Magnetization steps of spins 1 on an open chain of 6

All 6 sites have spin s = 1. H = Σ J Sᵢ·Sⱼ over 5 bonds:
J = 1 on 1–2, 2–3, 3–4, 4–5, 5–6
Bound the lowest energy E(S) of each total spin. With M the total Sᶻ, which M are provably the ground state's in H − hM?

Bounds on E(S) are rounded outwards (lower ones down, upper ones up), and the largest ε is rounded up. Gaps, steps and percentages come from the printed numbers.

The polarized state has E(6) = 5×1 = 5. A magnon Σ uᵢS⁻ᵢ lowers this by ε if εuᵢ = Σⱼ J sⱼ(uᵢ − uⱼ). Here Σⱼ J sⱼ is 1 on {1,6} and 2 on {2,3,4,5}, which leads to ε(ε − 1)(ε − 2)(ε − 3)(ε² − 4ε + 1) = 0. The largest ε is the top root of ε² − 4ε + 1, just under 3.7321. With each spin split into 2s spins 1/2, magnons are bosons whose hard cores and SᶻSᶻ repulsion (J > 0) only raise the energy, so E(6 − k) ≥ 5 − 3.7321k, and ε is the saturation field.

For S = 2, split H − (1/3)M into solvable pieces, whose minima add up to a lower bound. S(A) sums the spins on the sites A, and a ⊗ b → c gives the sizes of two spins and of their sum. M′ is a piece's own M:
  (1/3) S₁·S₂ − (1/3)M′ is least at 1 ⊗ 1 → 0: (1/3)×(−2) − (1/3)×0 = −2/3; likewise S₅·S₆
  (1/3) S₃·S₄ − (1/3)M′ is least at 1 ⊗ 1 → 0: (1/3)×(−2) − (1/3)×0 = −2/3
  (2/3) S₂·S(1,3) is least at 1 ⊗ 2 → 1: (2/3)×(−3) = −2; likewise S₅·S(4,6)
  (1/3) S₃·S(2,4) is least at 1 ⊗ 2 → 1: (1/3)×(−3) = −1; likewise S₄·S(3,5)
Bonds in several pieces get their full J: 2/3 + 1/3 = 1 on 1–2, 2–3; 3×1/3 = 1 on 3–4 (and bonds equivalent by symmetry). The pieces' fields total 1/3 on every site. The sum is −2×2/3 − 2/3 − 2×2 − 2×1 = −8, so at M = S, E(S) ≥ −8 + (1/3)S.

A moment bound minimizes ⟨H⟩ requiring only ⟨O†O⟩ ≥ 0 for spin polynomials O of a given degree (at degree 3, scalars and vectors on connected sites), and that S² acts as S(S+1) in the moments used. From degree 2 it also uses two facts about a sector's lowest state: ⟨[H, Sᵢ·Sⱼ×Sₖ]⟩ = 0, and ⟨[O, [H, O]]⟩ ≥ 0 for O = Σ c Sᵢ·Sⱼ. At S = 2 the sizes are 9 (<0.1 s), 75 (<0.1 s) and 139 (<0.1 s) moments. Certified bounds on E(S), with the pieces retuned for each S:
S | multiplets | magnons ≥ | pieces ≥ | degree 1 ≥ | degree 2 ≥ | degree 3 ≥ | trial ≤
5 | 5 | 1.267 | 1.000 | −2.414 | 1.160 | 1.267 | 1.268
4 | 15 | −2.465 | −3.000 | −5.184 | −1.928 | −1.813 | −1.788
3 | 29 | −6.197 | −5.500 | −7.314 | −4.355 | −4.222 | −4.185
2 | 40 | −9.929 | −7.334 | −8.793 | −6.136 | −6.043 | −6.018
1 | 36 | −13.661 | −7.667 | −9.642 | −7.110 | −7.073 | −7.062
0 | 15 | −17.393 | −8.000 | −10.001 | −7.391 | −7.373 | −7.370

Relative to the spectrum's width, about 5 + 7.37 = 12.37, the worst gaps to the trial energies are 81% for magnons (at S = 0), 11% for pieces (at S = 2), 30% for degree 1 (at S = 5), 1.4% for degree 2 (at S = 3) and 0.30% for degree 3 (at S = 3).

M = S is lowest wherever its trial energy − hS is below the lower bound − hS′ of every other spin S′. That proves these steps below saturation:
  M = 0 between h = 0 and −7.073 + 7.37 = 0.297
  M = 1 between h = −7.062 + 7.373 = 0.311 and −6.043 + 7.062 = 1.019
  M = 2 between h = −6.018 + 7.073 = 1.055 and −4.222 + 6.018 = 1.796
  M = 3 between h = −4.185 + 6.043 = 1.858 and −1.813 + 4.185 = 2.372
  M = 4 between h = −1.788 + 4.222 = 2.434 and 1.267 + 1.788 = 3.055
  M = 5 between h = 1.268 + 1.813 = 3.081 and 5 − 1.268 = 3.732
The widest of these, at 1/3 of the full M, spans 20% of the saturation field. The graph is bipartite, so Lieb–Mattis gives S = 0 at h = 0 without any numerics.